LiHe⁴⁺ at a bond length of 1 in a spheroidal cavity and in an electric field: a lower bound from the local energy, built term by term

An electron moves around two fixed nuclei on the z axis: A, of charge 3, at z = −0.5, and B, of charge 2, at z = 0.5. Its distances are a from A and b from B. An electric field of −15 is parallel to z. A hard wall confines it to a + b ≤ 2. E is the ground-state energy. In atomic units, without the constant Coulomb energy between A and B,
  H = −∇²/2 + V, with V = −3/a − 2/b − 15z.
A large variational calculation gives E ≈ −7.39353 (computed). The task is to prove a lower bound without a basis set.

The configurations are |a − b| ≤ 1 ≤ a + b ≤ 2. Let c = (a² + b² − 1)/(2ab), the cosine of the angle between the directions to A and B. Also z = (a² − b²)/2. The lowest state is unique and has no nodes, so it is a function of a and b. With Δ = ∇²,
  |∇a|² = 1, |∇b|² = 1, ∇a·∇b = c, Δa = 2/a, Δb = 2/b.

The local energy of φ = exp(−S) is
  W = Hφ/φ = V + ΔS/2 − |∇S|²/2.
For any state ψ of this form, integration by parts gives ⟨ψ|H − W|ψ⟩ = ∫|∇ψ − ψ∇φ/φ|²/2 ≥ 0, so E ≥ inf W (Barta's inequality). Here S must be finite inside the region. It may have cusps, but no kink across a surface, which would add a delta function to W. W is concave in the coefficients of S, so optimizing them is a convex problem with one constraint for each configuration, and only a few constraints are active. Adding a multiple of f to S changes W at the rate Δf/2 − ∇S·∇f. It can raise the best bound by at most its coefficient times the sum of these rates, weighted by the active constraints' Lagrange multipliers. Limits are for ε → 0⁺. Where W diverges, the constraint is that its leading coefficient is not negative, and the rates are those of that coefficient. The rates use the printed coefficients. Multipliers and optimized values are only computed. The multipliers add up to 1, apart from those where W diverges, and negligible ones are left out. “Proved” means that W ≥ the bound, with its denominators cleared, was verified rigorously for all configurations by Bernstein subdivision. Proved bounds are rounded down, and the gaps and their percentages come from the bounds and E as printed.

Start with S = αa + βb + γ ln(2 − a − b), for which
  W = (α − 3)/a + (β − 2)/b − 15z − γ/(a(2 − a − b)) − γ/(b(2 − a − b)) − γ/(2 − a − b)² − γc/(2 − a − b)² − (α − γ/(2 − a − b))²/2 − (β − γ/(2 − a − b))²/2 − c(α − γ/(2 − a − b))(β − γ/(2 − a − b)).
With γ = −0.3, β = 1.7 and α = 2.7, E ≥ −24.1 is proved, which leaves a gap of 17 to the computed E.
At the optimum, the active constraints are:
  (1) a = 1.34, b = 0.34 (on the axis, on the side of B): multiplier 1
  (2) a = ε, b = 1 + ε (at A): εW → α − γ − 3, multiplier 5.7
  (3) a = 1 + ε, b = ε (at B): εW → β − γ − 2, multiplier 3.5
Constraint (1) lies on a = 1 + b, where
  W = (β − 2)/b − 15(1 + 2b)/2 + (α − 3)/(1 + b) − γ/((1 + b)(1 − 2b)) − γ/(b(1 − 2b)) − 2γ/(1 − 2b)² − (α + β − 2γ/(1 − 2b))²/2.

Each new term comes from a scan of simple ones, with constants sized from the variational wave function. Every candidate in turn is added, with all the coefficients roughly optimized, and one is picked by how much of the gap it closes, with a penalty for a long Δf. The other candidates shown are sampled afterwards, favouring those that gain, but leaving out any that beat it or nearly tie. Pairs of the candidates shown are tried too, though some may be skipped. A pair is kept only if it looks clearly better than those tried that include the term picked and have no tiny coefficient. The search also tries dropping a term that it added earlier, or changing any constant in it. These tries are reported only when they are adopted.

Round 1. About 50 candidates are tried for a term δf, including these:
  f = ln(0.3 + a), Δf = 2/(a(0.3 + a)) − 1/(0.3 + a)².
  f = b², Δf = 6.
  f = ln(4 − a − b), Δf = −2/(a(4 − a − b)) − 2/(b(4 − a − b)) − 2(1 + c)/(4 − a − b)².
  f = ln(1 + b), Δf = 2/(b(1 + b)) − 1/(1 + b)².
  f = ln(3 + a − b), Δf = 2/(a(3 + a − b)) − 2/(b(3 + a − b)) + 2(c − 1)/(3 + a − b)².
With all the coefficients optimized again:
  f | rates at (1), (2), (3) | weighted sum | best δ | bound
  ln(0.3 + a) | −3.6, 3.3, 0 | 15 | 1.7 | −9.0
  b² | −1.3, 0, 0 | −1.3 | −2.0 | −22.5
  ln(4 − a − b) | 3.4, −0.33, −0.33 | 0.36 | 9.1 | −21.1
  ln(1 + b) | −2.8, 0, 1 | 0.7 | 4.7 | −22.3
  ln(3 + a − b) | −0.55, 0.5, −0.25 | 1.4 | 12 | −9.8
Keep ln(0.3 + a), so that S = αa + βb + γ ln(2 − a − b) + δ ln(0.3 + a).
With δ = 1.7, γ = −1, β = 1.6 and α = −2.4, E ≥ −9.12 is proved, which leaves a gap of 1.7.
At the optimum, the active constraints are:
  (1) a = 1.05, b = 0.29 (on the side of B): multiplier 0.94
  (2) a = 0.1, b = 1.1 (on the axis, on the side of A): multiplier 0.06
  (3) a = 1 − ε, b = 1 − ε (at the wall, in the midplane): ε²W → −3γ²/8 − 3γ/8, multiplier 7.7
Constraint (2) lies on a = b − 1, where
  W = (β − 2)/b + 15(2b − 1)/2 + 10δ/((10b − 7)(b − 1)) − 50δ/(10b − 7)² − γ/(b(3 − 2b)) − γ/((3 − 2b)(b − 1)) − 2γ/(3 − 2b)² + (α − 3)/(b − 1) − (α + β + 10δ/(10b − 7) − 2γ/(3 − 2b))²/2.

Round 2. About 40 candidates are tried for a term ηf, including these:
  f = b/(0.3 + a), Δf = 2/(b(0.3 + a)) − 2b/(a(0.3 + a)²) − 2c/(0.3 + a)² + 2b/(0.3 + a)³.
  f = (a − b)⁵, Δf = 10(a − b)⁴/a − 10(a − b)⁴/b + 40(1 − c)(a − b)³.
  f = ab/(0.3 + ab), Δf = −30(3 − 9a² − 10ab − 9b² + 10a³b + 10ab³)/(ab(3 + 10ab)³).
  f = ln(2.2 − a − b), Δf = −2/(a(2.2 − a − b)) − 2/(b(2.2 − a − b)) − 2(1 + c)/(2.2 − a − b)².
One more from the sample is left out, because its weighted sum of rates is unreliable.
With all the coefficients optimized again:
  f | rates at (1), (2), (3) | weighted sum | best η | bound
  b/(0.3 + a) | 0.17, −30, 0 | −1.6 | −0.12 | −8.92
  (a − b)⁵ | 5.1, 45, 0 | 7.5 | 0.054 | −8.70
  ab/(0.3 + ab) | −1.5, 2.6, 0 | −1.3 | −0.21 | −8.81
  ln(2.2 − a − b) | −1.6, −1.0, 0 | −1.6 | −0.36 | −8.76
Keep (a − b)⁵, so that S = αa + βb + γ ln(2 − a − b) + δ ln(0.3 + a) + η(a − b)⁵.
With η = 0.05, δ = 1.6, γ = −1, β = 1.7 and α = −2.44, E ≥ −8.73 is proved, which leaves a gap of 1.3.
At the optimum, the active constraints are:
  (1) a = 1.07, b = 0.32 (on the side of B): multiplier 0.4
  (2) a = 0.78, b = 0.28 (on the side of B): multiplier 0.36
  (3) a = 1.26, b = 0.26 (on the axis, on the side of B): multiplier 0.24
  (4) a = 1 − ε, b = 1 − ε (at the wall, in the midplane): ε²W → −3γ²/8 − 3γ/8, multiplier 6.3

Round 3. About 40 candidates are tried for a term ζf, including these:
  f = ln(a² + b²), Δf = 4(1 + a² + b²)/(a² + b²)².
  f = (a − b)²/(0.2 + (a − b)²), Δf = 10(1 − 18a² + 36ab − 18b² + 5a⁴ − 20a³b + 30a²b² − 20ab³ + 5b⁴)/(ab(1 + 5a² − 10ab + 5b²)³).
  f = b².
  f = ln(0.3 + b), Δf = 2/(b(0.3 + b)) − 1/(0.3 + b)².
  f = (a − b)²/(2 + (a − b)²), Δf = 4(2 − 9a² + 18ab − 9b² + a⁴ − 4a³b + 6a²b² − 4ab³ + b⁴)/(ab(2 + a² − 2ab + b²)³).
  f = a²/(1 + a²), Δf = −2(a² − 3)/(1 + a²)³.
  f = b²/(1 + b), Δf = 6/(1 + b) − 6b/(1 + b)² + 2b²/(1 + b)³.
With all the coefficients optimized again:
  f | rates at (1), (2), (3), (4) | weighted sum | best ζ | bound
  ln(a² + b²) | −1.7, 9.2, −6.2, 0 | 1.1 | 0.059 | −8.67
  (a − b)²/(0.2 + (a − b)²) | −1.1, −2.0, −0.85, 0 | −1.4 | −0.058 | −8.63
  b² | 0.81, 1.5, 0.68, 0 | 1.0 | 0.16 | −8.59
  ln(0.3 + b) | −1.8, 0.083, −2.7, 0 | −1.3 | −0.23 | −8.39
  (a − b)²/(2 + (a − b)²) | −0.132, 1.63, −1.36, 0 | 0.21 | 0.12 | −8.68
  a²/(1 + a²) | −0.567, 1.69, −1.59, 0 | 0 | no gain (meaning under about 1% of what is left to gain)
  b²/(1 + b) | 0.31, 0.83, 0.28, 0 | 0.49 | 0.81 | −8.40
Keep ln(0.3 + b), so that S = αa + βb + γ ln(2 − a − b) + δ ln(0.3 + a) + η(a − b)⁵ + ζ ln(0.3 + b).
With ζ = −0.23, η = 0.06, δ = 1.8, γ = −0.998, β = 2.07 and α = −2.63, E ≥ −8.44 is proved, which leaves a gap of 1.0.

So far, S = −2.63a + 2.07b − 0.998 ln(2 − a − b) + 1.8 ln(0.3 + a) + 0.06(a − b)⁵ − 0.23 ln(0.3 + b)
gives E ≥ −8.44. The gap is 6.3% of the first one. Optimized, all the terms give −8.39, and leaving out one that was added earlier would give:
  without ln(0.3 + a): −22.3
  without (a − b)⁵: −8.84

The search went further. Those steps are left out, as each gained little or was not proved, but they did lead to a better bound. The best one proved is E ≥ −8.3, which leaves a gap of 0.91, and comes from
  S = −2.44a + 2.39b − 0.99 ln(2 − a − b) + 1.6 ln(0.3 + a) + 0.1(a − b)⁵ − 0.37 ln(0.3 + b) + 0.04 ln(1.1 − a + b).